Adding strictly correlated electrons to 5 sites of a simple cubic lattice

A finite lattice model has any number of electrons, at most one per site. The sites are A (0,0,0), B (0,1,0), C (0,2,0), D (0,1,1), E (0,2,1). The Coulomb pair energy 120/r is rounded to w = 120, 85, 60, 54 at squared distances r² = 1, 2, 4, 5. For 0 ≤ x ≤ 1 the mean occupations are ρ = A x, B 0.9, C 0.9, D x, E 0.6. A plan is a mixture of configurations (lists of occupied sites) with these means, and V(x) is the least mean repulsion of any plan.

The pair energies are
    B   C   D   E
A 120  60  85  54
B     120 120  85
C          85 120
D             120

Lower bounds. For a potential u on the sites, let c be the least of repulsion minus summed u over the 32 configurations. Averaging over a plan gives V(x) ≥ c + Σ u_i ρ_i(x), a line of slope u_A + u_D. Each u below is optimal at the stated x, and a configuration that attains c is in brackets.
1. At x = 0, u = (114, 205, 240, 170, 205) has c = 234 − 559 = −325 (ACE) and Σuρ = 523.5 + 284x, so V ≥ 198.5 + 284x.
2. At x = 1, u = (319, 445, 385, 410, 379) has c = 969 − 1938 = −969 (ABCDE) and Σuρ = 974.4 + 729x, so V ≥ 5.4 + 729x.
3. Lines 1 and 2 cross at x ≈ 0.43, where u = (234, 329, 300, 294, 294) has c = 559 − 1157 = −598 (ABCE) and Σuρ = 742.5 + 528x, so V ≥ 144.5 + 528x.
4. Lines 1 and 3 cross at x ≈ 0.22, where u = (180, 275, 246, 205, 205) has c = 300 − 701 = −401 (ABC) and Σuρ = 591.9 + 385x, so V ≥ 190.9 + 385x.
5. Lines 2 and 3 cross at x ≈ 0.69, where u = (265, 391, 331, 356, 325) has c = 590 − 1343 = −753 (ABCD) and Σuρ = 844.8 + 621x, so V ≥ 91.8 + 621x.
6. Lines 1 and 4 cross at x ≈ 0.08, where u = (145, 236, 240, 201, 205) has c = 230 − 586 = −356 (ACD) and Σuρ = 551.4 + 346x, so V ≥ 195.4 + 346x.
7. Lines 3 and 4 cross at x ≈ 0.32, where u = (234, 329, 300, 259, 259) has c = 559 − 1122 = −563 (ABCE) and Σuρ = 721.5 + 493x, so V ≥ 158.5 + 493x.
8. Lines 3 and 5 cross at x ≈ 0.57, where u = (259, 360, 300, 325, 300) has c = 559 − 1219 = −660 (ABCE) and Σuρ = 774 + 584x, so V ≥ 114 + 584x.
9. Lines 4 and 6 cross at x ≈ 0.12, where u = (174, 269, 240, 205, 205) has c = 259 − 648 = −389 (ABE) and Σuρ = 581.1 + 379x, so V ≥ 192.1 + 379x.
10. Lines 3 and 8 cross at x ≈ 0.54, where u = (234, 335, 300, 300, 300) has c = 559 − 1169 = −610 (ABCE) and Σuρ = 751.5 + 534x, so V ≥ 141.5 + 534x.

Upper bounds. At both ends, and wherever the highest line changes, a plan attains it:
x = 0: 0.4 BC + 0.4 BCE + 0.1 BE + 0.1 CE costs 0.4·120 + 0.4·325 + 0.1·85 + 0.1·120 = 198.5.
Lines 1 and 6, x = 3.1/62 = 0.05: 0.45 BCE + 0.35 BC + 0.1 BE + 0.05 ACE + 0.05 CD costs 0.45·325 + 0.35·120 + 0.1·85 + 0.05·234 + 0.05·85 = 212.7.
Lines 6 and 9, x = 3.3/33 = 0.1: 0.5 BCE + 0.3 BC + 0.1 ACD + 0.1 BE costs 0.5·325 + 0.3·120 + 0.1·230 + 0.1·85 = 230.
Lines 9 and 4, x = 1.2/6 = 0.2: 0.5 BCE + 0.2 BC + 0.1 ABE + 0.1 ACD + 0.1 BCD costs 0.5·325 + 0.2·120 + 0.1·259 + 0.1·230 + 0.1·325 = 267.9.
Lines 4 and 7, x = 32.4/108 = 0.3: 0.5 BCE + 0.2 BCD + 0.1 ABC + 0.1 ABE + 0.1 ACD costs 0.5·325 + 0.2·325 + 0.1·300 + 0.1·259 + 0.1·230 = 306.4.
Lines 7 and 3, x = 14/35 = 0.4: 0.3 BCD + 0.3 BCE + 0.2 ABCE + 0.1 ABE + 0.1 ACD costs 0.3·325 + 0.3·325 + 0.2·559 + 0.1·259 + 0.1·230 = 355.7.
Lines 3 and 10, x = 3/6 = 0.5: 0.4 BCD + 0.3 ABCE + 0.1 ABE + 0.1 ACDE + 0.1 BCE costs 0.4·325 + 0.3·559 + 0.1·259 + 0.1·524 + 0.1·325 = 408.5.
Lines 10 and 8, x = 27.5/50 = 0.55: 0.4 ABCE + 0.4 BCD + 0.1 ACDE + 0.05 ABE + 0.05 BDE costs 0.4·559 + 0.4·325 + 0.1·524 + 0.05·259 + 0.05·325 = 435.2.
Lines 8 and 5, x = 22.2/37 = 0.6: 0.4 ABCE + 0.4 BCD + 0.1 ABDE + 0.1 ACDE costs 0.4·559 + 0.4·325 + 0.1·584 + 0.1·524 = 464.4.
Lines 5 and 2, x = 86.4/108 = 0.8: 0.4 ABCD + 0.2 ABCE + 0.2 BCDE + 0.1 ABDE + 0.1 ACDE costs 0.4·590 + 0.2·559 + 0.2·650 + 0.1·584 + 0.1·524 = 588.6.
x = 1: 0.4 ABCD + 0.4 ABCDE + 0.1 ABDE + 0.1 ACDE costs 0.4·590 + 0.4·969 + 0.1·584 + 0.1·524 = 734.4.
Mixing neighbouring plans attains it in between, so V is exact throughout. Its greatest sag below its end-to-end chord is 58.05, and relative to that the largest gap was 89% with 2 lines, 25% with 3, 20% with 4, 4.6% with 5 or 6, 2.1% with 7, 0.87% with 8 and 0.46% with 9.

At a kink two potentials are optimal, so their difference stops a combination of counts n from fluctuating:
x | slope | in every optimal plan
0.05 | 284 → 346 | n(ABD) = 1
0.1 | 346 → 379 | 33n(B) + 29n(A) + 4n(D) = 33, and also n(AB) = 1
0.2 | 379 → 385 | n(ABC) = 2
0.3 | 385 → 493 | n(ABCDE) = 3
0.4 | 493 → 528 | n(DE) = 1
0.5 | 528 → 534 | n(BDE) = 2
0.55 | 534 → 584 | n(ABD) = 2
0.6 | 584 → 621 | 31n(BCD) + 25n(E) + 6n(A) = 93, and also n(ABCD) = 3
0.8 | 621 → 729 | n(ABCDE) = 4
For any bias b between 385 and 493, V(x) − bx is least at x = 0.3. Of the slope's overall rise of 445, the kinks where the total number is sharp carry 108 at x = 0.3 (three electrons) and 108 at x = 0.8 (four electrons).